Weighted clusters for the spin-1/2 Heisenberg model on a 2/5-depleted body-centred cubic lattice, J = (1, 0.3)

Spins 1/2 sit on an infinite body-centred cubic lattice with 2/5 of its sites removed. Its 3D cell has three sites (A1, A2, B), and A2(0,−1,0) is A2 shifted by (0,−1,0) cells. Each cell's five bonds form two symmetry classes:
class 1, J₁ = 1: A1–A2, A1–A2(0,−1,0), A1–A2(−1,−1,0) (making sheets)
class 2, J₂ = 0.3: A1–B(0,0,1), A2–B (making three-site paths)
H = Σ J Sᵢ·Sⱼ counts each bond once, with ħ = 1. Bound the ground-state energy per site, e.

Bounds are rounded outwards (lower ones down, upper ones up). Gaps and percentages come from the printed numbers.

Let c₁, c₂ be the means of ⟨S·S⟩ over each class. Then e = c₁ + 0.2 c₂. Adding angular momenta shows 3c₁ ≥ −5/4 on a three-arm star (A1, A2, A2(0,−1,0), A2(−1,−1,0)) and 3c₁ + c₂ ≥ −3/2 on a four-arm star (A1, A2, A2(0,−1,0), B(0,0,1), A2(−1,−1,0)). Multiplying by 2/15 and 0.2 and summing gives e ≥ −0.4667.

Any state bounds e from above. These repeat a unit along the given cell vectors, perhaps with commuting or disjoint gates on top, so that interval arithmetic can evaluate them on the infinite lattice.
optimized unit | repeated by | e ≤
six unentangled spins | (1,0,0) (0,1,2) (0,1,0) | −0.3 + 10⁻⁶
six spins with 10 commuting gates exp(−iθSᶻSᶻ), one a bond, in local axes | (1,0,0) (0,1,2) (0,1,0) | −0.3947
two 12-site clusters | (2,2,0) (1,1,2) (1,−1,0) | −0.3714
two 12-site clusters joined by six 4-site gates | (2,2,0) (1,1,2) (1,−1,0) | −0.4023

For Anderson's cluster bound, spread one cell's total couplings, 3 for c₁ and 0.6 for c₂, over the matching terms in a cluster, to make an operator W. Averaged over its symmetry copies, ⟨W⟩ = 3e in the ground state, so e ≥ λ/3 for its lowest eigenvalue λ. The weights can be tuned, and other terms added with weights that cancel over equivalent places, since neither changes that average. These are six of 45 clusters tried with tuned weights, each the best trade-off of bound and simplicity in its size range, except V, picked as a weaker contrast:
I, A1 with its four neighbours: A1, B(0,0,1), A2, A2(0,−1,0), A2(−1,−1,0)
II, a class-1 bond with its six neighbours: A1, A2, B, B(0,0,1), A1(0,1,0), A2(0,−1,0), A1(1,1,0), A2(−1,−1,0)
III, A1 with its four neighbours and six further sites: A1, B(0,0,1), A2, A2(0,−1,0), A2(−1,−1,0), A1(1,0,0), A1(−1,0,0), A1(0,1,0), A1(0,−1,0), A1(1,1,0), A1(−1,−1,0)
IV, A1 with its four neighbours and seven further sites: A1, B(0,0,1), A2(0,0,1), A2, A2(0,−1,0), A2(−1,−1,0), A1(1,0,0), A1(−1,0,0), A1(0,1,0), A1(0,−1,0), A1(1,1,0), A1(−1,−1,0)
V, a class-1 hexagon with six of its twelve neighbours: A1, A2, A1(0,1,0), A2(−1,0,0), A1(−1,0,0), A2(−1,−1,0), B, B(−1,0,0), B(0,0,1), B(−1,−1,0), B(−1,0,1), B(0,1,1)
VI, a class-1 hexagon with ten of its twelve neighbours: A1, A2, A1(0,1,0), A2(−1,0,0), A1(−1,0,0), A2(−1,−1,0), B(−1,0,1), B(−1,0,0), B(−1,−1,0), B, B(0,0,1), B(0,1,1), A1(−1,1,0), A1(−1,−1,0), A2(0,1,0), A2(0,−1,0)

The table has certified lower bounds on e, with the number of free weights in brackets. The gap is from a row's best bound to the best trial state's energy, relative to that energy's magnitude, 0.4023.
cluster | sites | bonds by class | equal weights | tuned weights | added pair terms | added four-site terms | gap | seconds
I | 5 | 3+1 | −0.4566 | none free | none free | none free | 13% | <0.1
II | 8 | 5+2 | −0.4687 | −0.4554 (1) | −0.4542 (3) | −0.4542 (8) | 13% | 0.2
III | 11 | 9+1 | −0.5098 | −0.4432 (1) | −0.4343 (4) | −0.4331 (17) | 7.7% | 0.7
IV | 12 | 9+2 | −0.4921 | −0.4413 (2) | −0.4328 (5) | −0.4315 (18) | 7.3% | 1
V | 12 | 6+6 | −0.4882 | none free | none free | none free | 21% | 0.2
VI | 16 | 10+6 | −0.4579 | −0.4390 (3) | −0.4198 (21) | not run | 4.3% | 25
On VI, tuned weights close 34% of the gap from −0.4579 and added pair terms 35%. The 11 sites of III beat the 12 of V by 0.0551.

Number the sites of IV from 1 to 12. Each row's terms share its weight evenly.
for | terms | equal weight | mean in a ground state of that W | tuned weight
c₁ | 1–4, 1–5, 1–6 | 1 | −0.278 | 2.23
c₁ | 4–9, 4–11, 5–7, 5–10, 6–8, 6–12 | 2 | −0.460 | 0.77
c₂ | 1–2 | 0.3 | −0.283 | 0.55
c₂ | 2–3 | 0.3 | −0.644 | 0.05
Equal weights let c₁ be −0.460 on 4–9 but −0.278 on the equivalent 1–4. Tuning gives these two terms the weights 0.13 and 0.74, and both means become −0.374 in a mixture of the tuned W's lowest states. For total Sᶻ = 0, 1, 2, 3, 4, W's lowest levels are −1.3238, −1.3238, −1.3238, −1.2164, −1.0593, and no other sector goes below the least of them. With these rounded weights, interval Cholesky factorization proves W ≥ −1.3239, so e ≥ −0.4413.

That optimum still tells apart operators that the lattice makes equivalent. Added terms equalize the set below.
added terms | mean beforehand | weight
S·S on 1–7, 1–8, 1–9, 1–10, 1–11, 1–12 | 0.197 | −1.367
S·S on 4–5, 4–6, 5–6 | 0.220 | 1.031
S·S on 7–10, 8–12, 9–11 | 0.250 | 0.336
S·S on 7–11, 8–9, 10–12 | 0.233 | 0
The four earlier weights are now 2.701, 0.299, 0.549, 0.051. With this rounding, W ≥ −1.2985, so e ≥ −0.4329, a gain of 0.0084. The table's −0.4328 comes from a separate certificate, with the weights tuned to seven decimals.

The best lower bound is the table's entry for VI with added pair terms, whose certificate isn't printed. So −0.4198 ≤ e ≤ −0.4023, which is 0.1023 to 0.1198 below the unentangled state's −0.3. Quantum Monte Carlo on 1152 sites at temperature 1/40 gives an uncertified −0.4066 ± 0.0001, 75% of the way from the lower bound to the upper.
uncertified mean | optimum of cluster VI | best trial state | difference × coefficient in e
c₁ | −0.3621 | −0.3490 | 0.0131
c₂ | −0.2882 | −0.2665 | 0.0043
The last column adds up to 0.0174, which differs from cluster VI's gap of 0.0175 owing to rounding.

Retuning cluster IV, without added terms, at other values of J₂ gives these bounds, beside its uncertified means:
J₂ | e ≥ | c₁ | c₂
−0.3 | −0.4234 | −0.38 | 0.21
−0.1 | −0.3972 | −0.39 | 0.17
0.1 | −0.4019 | −0.39 | −0.25
0.5 | −0.4905 | −0.36 | −0.40
0.7 | −0.5466 | −0.34 | −0.44
1.1 | −0.6690 | −0.32 | −0.47
Used as a trial state at another J₂, the original ground state has energy e + ((2/3)c₂)(J₂ − 0.3), which can't be below that row's bound. Since e ≤ −0.4023, J₂ = 1.1 gives c₂ ≥ (−0.6690 + 0.4023)/(8/15) ≥ −0.501 and J₂ = −0.1 gives c₂ ≤ (−0.3972 + 0.4023)/(−4/15) ≤ −0.019.